Lowest level of an undecomino with free, attractive and hard walls

· · A B ·
C · D · ·
E F G H I
· J K · ·

In the union of these 11 unit squares, a particle has the energy ∫|∇ψ|² + ∮αψ², so that ∂ψ/∂n + αψ = 0 on the boundary. Here α = ∞ (hard, ψ = 0) along the top of C, the bottom of HI and the right of I; α = −2 along the bottom of JK, the top of HI and the right of B; and α = 0 (free, or Neumann) on every other wall. Bound the lowest eigenvalue λ, in the continuum, and decide its sign. Which shared edges matter most to the lower bound?

Bounds are rounded outwards (lower ones down, upper ones up). Gaps and losses come from the printed numbers.

Along a straight run of squares, the energy per unit probability is at least the lowest level of an interval with the same length and end coefficients.

direction | runs | length | α at the ends | level ≥
along x | AB | 2 | −2, 0 | −4.006
along x | C, D | 1 | 0, 0 | 0
along x | EFGHI | 5 | 0, ∞ | 0.098
along x | JK | 2 | 0, 0 | 0
along y | ADGK | 4 | −2, 0 | −4.001
along y | B | 1 | 0, 0 | 0
along y | CE | 2 | 0, ∞ | 0.616
along y | FJ | 2 | −2, 0 | −4.006
along y | H, I | 1 | −2, ∞ | −3.668

No square's two runs are cheaper than A's, so slicing gives λ ≥ −8.007.

From above, try a piecewise bilinear ψ with these corner values:

 ·  ·  0  2 16  ·
 0  0  0  1 16  ·
 0  0  0  0  0  0
 0  0  0  0  0  0
 ·  0  0  0  ·  ·

Summed over A to K, ∫|∇ψ|² = (16 + 1264 + 0 + 4 + 0 + 0 + 0 + 0 + 0 + 0 + 0)/6 = 214 and ∫ψ² = (28 + 3388 + 0 + 4 + 0 + 0 + 0 + 0 + 0 + 0 + 0)/36 = 95. The integral of ψ² is 256 where α = −2. So λ ≤ −298/95 ≤ −3.136.

Hersch's method gives each shared edge its own number p, and adds p∫ψ² over that edge to the energy on one side and −p∫ψ² on the other, which changes nothing in total. Each square then separates into intervals with these Robin coefficients at their ends (α at walls), and λ is at least the lowest square's level. The table gives each interval's two coefficients and its ground state, with rounded constants and coordinates measured within the square, and adds up the exact levels, each rounded down.

square | x ends: ground state | y ends: ground state | level ≥
A | (0, −2.18): cosh(2.23x) | (1.532, 0): cos(0.995(1−y)) | −4.977 + 0.989 = −3.988
B | (2.18, −2): sinh(2.00x + 1.6) | (0, 0): 1 | −3.988
C | (0, 0): 1 | (−2.071, ∞): sinh(2.00(1−y)) | −3.984
D | (0, 0): 1 | (−1.506, −1.532): cosh(2.00y − 0.98) | −3.987
E | (0, −2.226): cosh(2.27x) | (0, 2.071): cos(1.09y) | −5.170 + 1.182 = −3.988
F | (2.226, 0.085): sin(1.16x + 0.48) | (−2.265, 0): cosh(2.31(1−y)) | 1.351 − 5.337 = −3.986
G | (−0.085, 0.697): cos(0.676x + 0.13) | (−2.097, 1.506): cosh(2.11(1−y) + 0.90) | 0.456 − 4.441 = −3.985
H | (−0.697, 1.104): sinh(0.566(1−x) + 0.57) | (∞, −2): sinh(1.92y) | −0.320 − 3.668 = −3.988
I | (−1.104, ∞): sinh(0.564(1−x)) | (∞, −2): sinh(1.92y) | −0.319 − 3.668 = −3.987
J | (0, −0.006): cosh(0.0775x) | (−2, 2.265): sinh(2.00(1−y) + 1.4) | −0.007 − 3.982 = −3.989
K | (0.006, 0): cos(0.0774(1−x)) | (−2, 2.097): sinh(2.00(1−y) + 1.9) | 0.005 − 3.993 = −3.988

Hence λ ≥ −3.989, set by J. Subdividing tightens this. Each row below uses the optimal p on its grid for the lower bound, and Rayleigh–Ritz with piecewise biquadratic functions for the upper one. The best trial state's kinetic energy is 4.09. Graded parts grow as 1:3:5:… from both ends.

parts per side | numbers p | functions | lower | upper | gap/kinetic energy | time
1 | 11 | 57 | −3.988 | −3.908 | 2.0% | 8 ms
2 equal | 66 | 203 | −3.981 | −3.968 | 0.32% | 20 ms
4 graded | 308 | 759 | −3.9769 | −3.9740 | 0.071% | 50 ms
8 graded | 1320 | 2927 | −3.97583 | −3.97527 | 0.014% | 0.2 s
16 graded | 5456 | 11487 | −3.97552 | −3.97538 | 0.0034% | 0.7 s

The attraction pulls λ below zero, which the bilinear trial state is the first to prove.

The undivided squares give −3.988 with optimal p. Here one edge at a time is held at p = 0, a plain Neumann cut, and the others are re-optimized.

edge | size of its best p | λ ≥ | loss
A–B | 2.18 | −4.266 | 0.278
F–J | 2.27 | −4.124 | 0.136
G–K | 2.10 | −4.119 | 0.131
A–D | 1.53 | −4.006 | 0.018
E–F | 2.23 | −3.998 | 0.010
G–H | 0.70 | −3.992 | 0.004
H–I | 1.10 | −3.990 | 0.002
D–G | 1.51 | −3.989 | 0.001
C–E | 2.07 | −3.988 | <0.001
J–K | 0.01 | −3.988 | <0.001
F–G | 0.09 | −3.988 | <0.001

The largest p, 2.27 at F–J, isn't the most needed: its two squares hold 0.2% of the best trial state, and those of A–B hold 99.5%.